The first gap of a non-separable three-dimensional optical lattice, without searching the zone

An atom in the infinite continuum has H = −(∂x² + ∂y² + 1.5∂z²) + V, of period 2π in each coordinate, with

V = −0.4 C₁ − 0.5 C₂ − 0.4 C₃ − 0.3 C₄ − 0.2 C₅ − 0.1 C₆
C₁ = cos x
C₂ = cos y
C₃ = cos z
C₄ = cos x cos y
C₅ = cos 2y
C₆ = cos y cos z

All quantities are dimensionless, and Eₙ(k) is the nth Bloch level. Bound Δ = min E₂(k) − max E₁(k).

Bounds are rounded outwards (lower ones down, upper ones up). Percentages and bounds on Δ come from the printed numbers.

First compare with separable potentials. For factors in [−1, 1], a product falls short of 1 by at most the sum of their shortfalls, and is at most the mean of their squares. Both bounds are exact at the origin:

−1 + cos x + cos y ≤ C₄ ≤ 1/2 + (1/4) cos 2x + (1/4) cos 2y
−1 + cos y + cos z ≤ C₆ ≤ 1/2 + (1/4) cos 2y + (1/4) cos 2z
V ≥ V₋ = −0.2 − 0.4 cos x − 0.075 cos 2x − 0.5 cos y − 0.3 cos 2y − 0.4 cos z − 0.025 cos 2z
V ≤ V₊ = 0.4 − 0.7 cos x − 0.9 cos y − 0.2 cos 2y − 0.5 cos z

Their bands are sums of one-dimensional bands, whose edges are periodic or antiperiodic levels. Leaving out the constants:

axis | V₋: band 1 starts above | V₋: band 2 starts above | V₊: band 1 ends below
x | −0.080 | 0.434 | −0.151
y | −0.149 | 0.489 | −0.323
z | −0.053 | 0.562 | 0.106

So E₁ ≤ 0.4 − 0.151 − 0.323 + 0.106 = 0.032 and, exciting along x, E₂ ≥ −0.2 + 0.434 − 0.149 − 0.053 = 0.032. These bounds overlap, so they don't decide whether there is a gap.

Next put walls at x, y, z = ±π. Every Bloch state is allowed by free (Neumann) walls, and every state within hard (Dirichlet) walls obeys any Bloch condition. So at all k, E₂ is at least the second free level N₂, and E₁ at most the first hard level D₁. The box's states separate by parity. Term by term, V ≥ v = −(0.4×1 + 0.5×1 + 0.4×1 + 0.3×1 + 0.2×1 + 0.1×1) = −1.9.

The factor cosⁿ(x/2) vanishes on the walls, and has ⟨−∂x²⟩ = n²/(8n − 4) and ⟨cos hx⟩ = n!²/[(n − h)!(n + h)!]. The product with n = 2, 2 and 1 has kinetic energy 1/3 + 1/3 + 3/8, and ⟨C₁⟩ = 2/3, ⟨C₂⟩ = 2/3, ⟨C₃⟩ = 1/2, ⟨C₄⟩ = 4/9, ⟨C₅⟩ = 1/6 and ⟨C₆⟩ = 1/3. So D₁ ≤ 0.042.

N₂ is the least of the second all-even free level and the other parities' lowest ones.

In large bases of sines and cosines, Ritz's method and a Schur complement, with V ≥ −1.9 on the omitted functions, give:

walls | first function | its energy | lowest level | second level
free | 1 | 0 | [−0.340, −0.339] | [0.808, 0.809]
free | sin(z/2) | 0.575 | [0.309, 0.310] | –
free | sin(y/2) | 0.5 | [0.398, 0.399] | –
free | sin(x/2) | 0.45 | [0.27437, 0.27438] | –
free | sin(y/2) sin(z/2) | 1.05 | [0.985, 0.986] | –
free | sin(x/2) sin(z/2) | 1.025 | [0.913, 0.914] | –
free | sin(x/2) sin(y/2) | 0.875 | [0.817, 0.818] | –
free | sin(x/2) sin(y/2) sin(z/2) | 1.425 | [1.399, 1.400] | –
hard | cos(x/2) cos(y/2) cos(z/2) | 0.125 | [−0.01869, −0.01868] | –

So N₂ ≥ 0.27437, from the sin(x/2) level, D₁ ≤ −0.01868, and Δ ≥ 0.29305. Conversely, E₂ ≤ 0.27438 at k = (1/2, 0, 0) and E₁ ≥ −0.01869 at (1/2, 1/2, 1/2), so Δ ≤ 0.29307. Reflected in the walls, a box's states are Bloch states, and here the walls lose nothing within the precision. Smaller bases, with at least one function for each level, fall short of that upper bound on Δ as follows.

kinetic energy up to | free functions | N₂ ≥ | D₁ ≤ | Δ ≥ | relative shortfall | time
1 | 10 | −0.72 | 0.13 | −0.85 | 390% | 0.1 s
2.5 | 28 | 0.20 | 0.13 | 0.07 | 76% | 0.2 s
5 | 65 | 0.2733 | −0.0120 | 0.2853 | 2.7% | 82 ms
10 | 158 | 0.27436 | −0.01860 | 0.29296 | 0.038% | 0.1 s
20 | 400 | 0.27437 | −0.01868 | 0.29305 | 0.0068% | 0.1 s

Moving one pair of walls to 0 and 2π gives N₂ ≥ −0.263 and D₁ ≤ 0.565 for x; N₂ ≥ −0.284 and D₁ ≤ 0.762 for y; N₂ ≥ −0.141 and D₁ ≤ 0.446 for z. Each of these fails to separate the bands.